Which solvable potential comes closest to a power-law potential?

In the continuum in three dimensions, H = −∇² + V(r) (ħ = 1, mass ½), with V(r) = √r. With n radial nodes, bound the levels (n = 1, ℓ = 0), (n = 0, ℓ = 2), (n = 1, ℓ = 1) and (n = 2, ℓ = 0) by pointwise comparison with solvable potentials. Errors, in brackets, are relative to the kinetic energy.

Bounds are rounded outwards (lower ones down, upper ones up). Errors and the gap come from the printed numbers.

Let U be V plus the centrifugal term. If U − W ≥ c everywhere, min–max puts each level above c plus W's level, and U − W ≤ c puts it below. Each c is proved in interval arithmetic, for rounded parameters. Only some of the forms tried are listed. On each side the last is the best, leaving aside any that barely improves on a simpler one. Errors are measured from the middle of the node count's interval.

For n = 1, ℓ = 0, U = √r, and a validated node count gives 2.5506 < E < 2.5507, with a kinetic energy near 0.510.
- The Pöschl–Teller form, W = α²s(s − 1)/sinh²(αr) − α²b(b + 1) sech²(αr), has the level −α²(b − s − 2n)² if b > s + 2n. With α = 0.23, s = 0.89 and b = 5.48: W = −0.00517891/sinh²(0.23r) − 1.87850016 sech²(0.23r) and U − W ≥ 2.8593, tightest at r ≈ 0.77 and 5.3. Adding −(0.23·2.59)² ≈ −0.3549 gives E ≥ 2.504 (9.1%).
- The oscillator form, W = s(s − 1)/r² + b²r², has the level b(4n + 2s + 1). With s = 1 and b = 0.156: W = 0.024336r² and U − W ≤ 1.6304, tightest at r ≈ 4.7. Adding 0.156·7 ≈ 1.0920 gives E ≤ 2.723 (34%).
- The trigonometric Rosen–Morse form, W = s(s − 1)α²/sin²(αr) − bα cot(αr), has the level −b²/(2n + 2s)² + α²(n + s)² inside a wall at π/α. With α = 0.3, s = 1.57 and b = 2.2: W = 0.080541/sin²(0.3r) − 0.66 cot(0.3r) and U − W ≤ 2.2129, tightest at r ≈ 1.0 and 5.7. Adding 0.771² − (2.2/5.14)² ≈ 0.4112 gives E ≤ 2.625 (15%).
- From above, the search found no gain from moving s away from 1 in the oscillator form.
The gap is 24%. This is how far the two best curves lie from U:
r | 0.64 | 1.6 | 4.7 | 6.3 | 7.9
probability inside r | 2% | 15% | 49% | 86% | 98%
Pöschl–Teller, below | 0.016 | 0.088 | 0.007 | 0.024 | 0.140
trigonometric Rosen–Morse, above | 0.230 | 0.058 | 0.021 | 0.010 | 0.246

For n = 0, ℓ = 2, U = √r + 6/r², and a validated node count gives 2.65756 < E < 2.65757, with a kinetic energy near 0.532.
- The Coulomb form, W = s(s − 1)/r² − b/r, has the level −b²/(2n + 2s)². With s = 3 and b = 4.3: W = 6/r² − 4.3/r and U − W ≥ 3.0731, tightest at r ≈ 4.2. Adding −(4.3/6)² ≈ −0.5136 gives E ≥ 2.559 (19%).
- Pöschl–Teller, with α = 0.15, s = 2.72 and b = 8.46: W = 0.105264/sinh²(0.15r) − 1.800711 sech²(0.15r) and U − W ≥ 3.39264, tightest at r ≈ 2.9 and 5.8. Adding −(0.15·5.74)² ≈ −0.74132 gives E ≥ 2.6513 (1.2%).
- Oscillator, with s = 3 and b = 0.155: W = 6/r² + 0.024025r² and U − W ≤ 1.6374, tightest at r ≈ 4.8. Adding 0.155·7 ≈ 1.0850 gives E ≤ 2.723 (12%).
- Trigonometric Rosen–Morse, with α = 0.2, s = 3.77 and b = 4.88: W = 0.417716/sin²(0.2r) − 0.976 cot(0.2r) and U − W ≤ 2.51523, tightest at r ≈ 2.9 and 5.9. Adding 0.754² − (4.88/7.54)² ≈ 0.14963 gives E ≤ 2.6649 (1.4%).

For n = 1, ℓ = 1, U = √r + 2/r², and a validated node count gives 2.8543 < E < 2.8544, with a kinetic energy near 0.571.
- Coulomb, with s = 2 and b = 4.29: W = 2/r² − 4.29/r and U − W ≥ 3.0708, tightest at r ≈ 4.2. Adding −(4.29/6)² ≈ −0.5112 gives E ≥ 2.559 (52%).
- Pöschl–Teller, with α = 0.16, s = 1.8 and b = 8.33: W = 0.036864/sinh²(0.16r) − 1.98960384 sech²(0.16r) and U − W ≥ 3.358, tightest at r ≈ 1.7 and 6.7. Adding −(0.16·4.53)² ≈ −0.5253 gives E ≥ 2.832 (3.9%).
- Oscillator, with s = 2 and b = 0.134: W = 2/r² + 0.017956r² and U − W ≤ 1.8043, tightest at r ≈ 5.8. Adding 0.134·9 ≈ 1.2060 gives E ≤ 3.011 (27%).
- Trigonometric Rosen–Morse, with α = 0.21, s = 2.78 and b = 4.15: W = 0.21822444/sin²(0.21r) − 0.8715 cot(0.21r) and U − W ≤ 2.5544, tightest at r ≈ 1.9 and 7.1. Adding 0.7938² − (4.15/7.56)² ≈ 0.3288 gives E ≤ 2.884 (5.2%).

For n = 2, ℓ = 0, U = √r, and a validated node count gives 3.0511 < E < 3.0512, with a kinetic energy near 0.610.
- Pöschl–Teller, with α = 0.17, s = 0.86 and b = 8.49: W = −0.00347956/sinh²(0.17r) − 2.32847589 sech²(0.17r) and U − W ≥ 3.3656, tightest at r ≈ 0.81 and 7.5. Adding −(0.17·3.63)² ≈ −0.3808 gives E ≥ 2.984 (11%).
- Oscillator, with s = 1 and b = 0.119: W = 0.014161r² and U − W ≤ 1.9529, tightest at r ≈ 6.8. Adding 0.119·11 ≈ 1.3090 gives E ≤ 3.262 (35%).
- Trigonometric Rosen–Morse, with α = 0.22, s = 1.87 and b = 3.28: W = 0.07874196/sin²(0.22r) − 0.7216 cot(0.22r) and U − W ≤ 2.6091, tightest at r ≈ 1.2 and 8.2. Adding 0.8514² − (3.28/7.74)² ≈ 0.5453 gives E ≤ 3.155 (17%).

By these comparisons, the step from (n = 1, ℓ = 0) up to (n = 0, ℓ = 2) is between 0.02 and 0.17, which proves their order.